The one-dimensional soft-Coulomb model of [He–He–H]⁺

Four electrons on a continuous line repel by w(r) = 1/√(r² + 1), in atomic units. Fixed nuclei of charges 2, 2 and 1 at x = −1.5, 0 and 1.5 attract each with v(x) = −2/√((x + 1.5)² + 1) − 2/√(x² + 1) − 1/√((x − 1.5)² + 1). E is the lowest singlet, and E′ the lowest triplet. Nuclear repulsion is not included.

Bounds, including those on v, orbital energies and Onsager's cost, are rounded outwards (lower ones down, upper ones up). Gaps and the percentage recovered come from the printed numbers.

Cutting the line at ±12 with Neumann conditions can only lower E, and v ≥ −0.430 outside. With one, two, three or four electrons out there, their repulsion dropped and the rest bounded as below, the energy is at least −7.389 − 0.430 = −7.819, −5.881 − 2 × 0.430 = −6.741, −3.304 − 3 × 0.430 = −4.594 or −4 × 0.430 = −1.720. So a lower bound for |x| < 12 holds on the whole line, up to −7.819.

At the nuclei, v(−1.5) = −2 − 2/√3.25 − 1/√10 = −3.426, v(0) = −2/√3.25 − 2 − 1/√3.25 = −3.664 and v(1.5) = −2/√10 − 2/√3.25 − 1 = −2.742. Inside the cuts, orbitals 1 to 4 have energies of at least −3.304, −2.577, −1.929, −1.408. Dropping w gives E ≥ −2 × 3.304 − 2 × 2.577 = −11.762.

Onsager: w is positive definite, so the four electrons with countercharges 1.5, 1.2 and 0.9 at −1.5, 0 and 1.5 have energy ≥ 0, self-terms included. In place of their repulsion, v becomes −0.5/√((x + 1.5)² + 1) − 0.8/√(x² + 1) − 0.1/√((x − 1.5)² + 1), at a cost of ½(4 + 1.5² + 1.2² + 0.9²)w(0) + 2.88w(1.5) + 1.35w(3) ≤ 6.275. The new levels inside the cuts give E ≥ −2 × 0.885 − 2 × 0.488 − 6.275 = −9.021, recovering 80% of w's effect (about 3.41).

A preliminary trial state gives E ≤ −8.35. Bazley's inequality w ≥ P[P(w + c)⁻¹P]⁻¹P − c holds for any projection P and shift c > 0. If P keeps the orbital products with energy under the cutoff −8.35 + 6c, all others stay at or above −8.35, and a finite matrix gives the bound. Projected singly, the pairs in the orbitals (1,1,2,2), even or odd under exchange, would trade means for harmonic means:
pair | number | ⟨w⟩ | 1/⟨1/(w + 0.1)⟩ − 0.1
(1,1) even | 1 | 0.753 | 0.698
(1,2) odd | 3 | 0.624 − 0.117 ≈ 0.507 | 0.466
(1,2) even | 1 | 0.624 + 0.117 ≈ 0.741 | 0.681
(2,2) even | 1 | 0.599 | 0.498
First order is about −11.762 + 0.753 + 3 × 0.507 + 0.741 + 0.599 ≈ −8.148. The cutoff −7.75 keeps 110 singlets and gives −8.367. The best trial state's main configurations in the first eight orbitals have these uncertified weights.
orbitals | energy | in that matrix's lowest state | in the best trial state
(1,1,2,2) | −2 × 3.304 − 2 × 2.577 = −11.762 | 0.8198 | 0.8143
(1,1,2,4) | −2 × 3.304 − 2.577 − 1.408 = −10.593 | 0.1070 | 0.1099
(1,2,2,3) | −3.304 − 2 × 2.577 − 1.929 = −10.387 | 0.0484 | 0.0496
(1,1,3,3) | −2 × 3.304 − 2 × 1.929 = −10.466 | 0.0127 | 0.0130
(1,1,2,3) | −2 × 3.304 − 2.577 − 1.929 = −11.114 | 0.0088 | 0.0090
(1,1,4,4) | −2 × 3.304 − 2 × 1.408 = −9.424 | 0.0008 | 0.0008
(1,2,3,4) | −3.304 − 2.577 − 1.929 − 1.408 = −9.218 | 0.0007 | 0.0007
all others | – | 0.0018 | 0.0027

Rayleigh–Ritz with walls at ±12 gives upper bounds, and gaps are relative to w's effect, 3.41.
c | cutoff | Neumann states | lower | upper | gap | time
0.1 | −7.75 | 110 | −8.367 | −8.352 | 0.44% | 80 ms
0.3 | −6.55 | 347 | −8.3588 | −8.3540 | 0.14% | 0.17 s
0.5 | −5.35 | 851 | −8.3566 | −8.3544 | 0.065% | 0.49 s
So −8.3566 ≤ E ≤ −8.3544. The trial state has ⟨Σw⟩ ≈ 3.17 and largest natural occupations 1.995, 1.965, 0.033, 0.006, with 1.675, 1.242 and 1.083 electrons nearest to x = −1.5, 0 and 1.5.

The same method encloses the other state.
state | bound without w (inside the cuts) | main orbitals and weight | lower | upper | minus E
lowest triplet | −11.114 | (1,1,2,3), 77% | −8.0244 | −8.0222 | [0.3300, 0.3344]

Moving the three nuclei gives:
spacings | nuclear repulsion | that plus E | E′ − E
0.5, 0.5 | 6w(0.5) + 2w(1) = 6.7808 | [−2.6829, −2.6794] | [0.3532, 0.3642]
1, 1 | 6w(1) + 2w(2) = 5.1371 | [−3.8219, −3.8191] | [0.3669, 0.3760]
1.5, 1.5 | 6w(1.5) + 2w(3) = 3.96066 | [−4.3960, −4.3937] | [0.3300, 0.3344]
2, 2 | 6w(2) + 2w(4) = 3.1684 | [−4.6065, −4.6025] | [0.2532, 0.2641]
3, 3 | 6w(3) + 2w(6) = 2.2262 | [−4.6272, −4.6218] | [0.1331, 0.1437]
The total falls at each step outwards.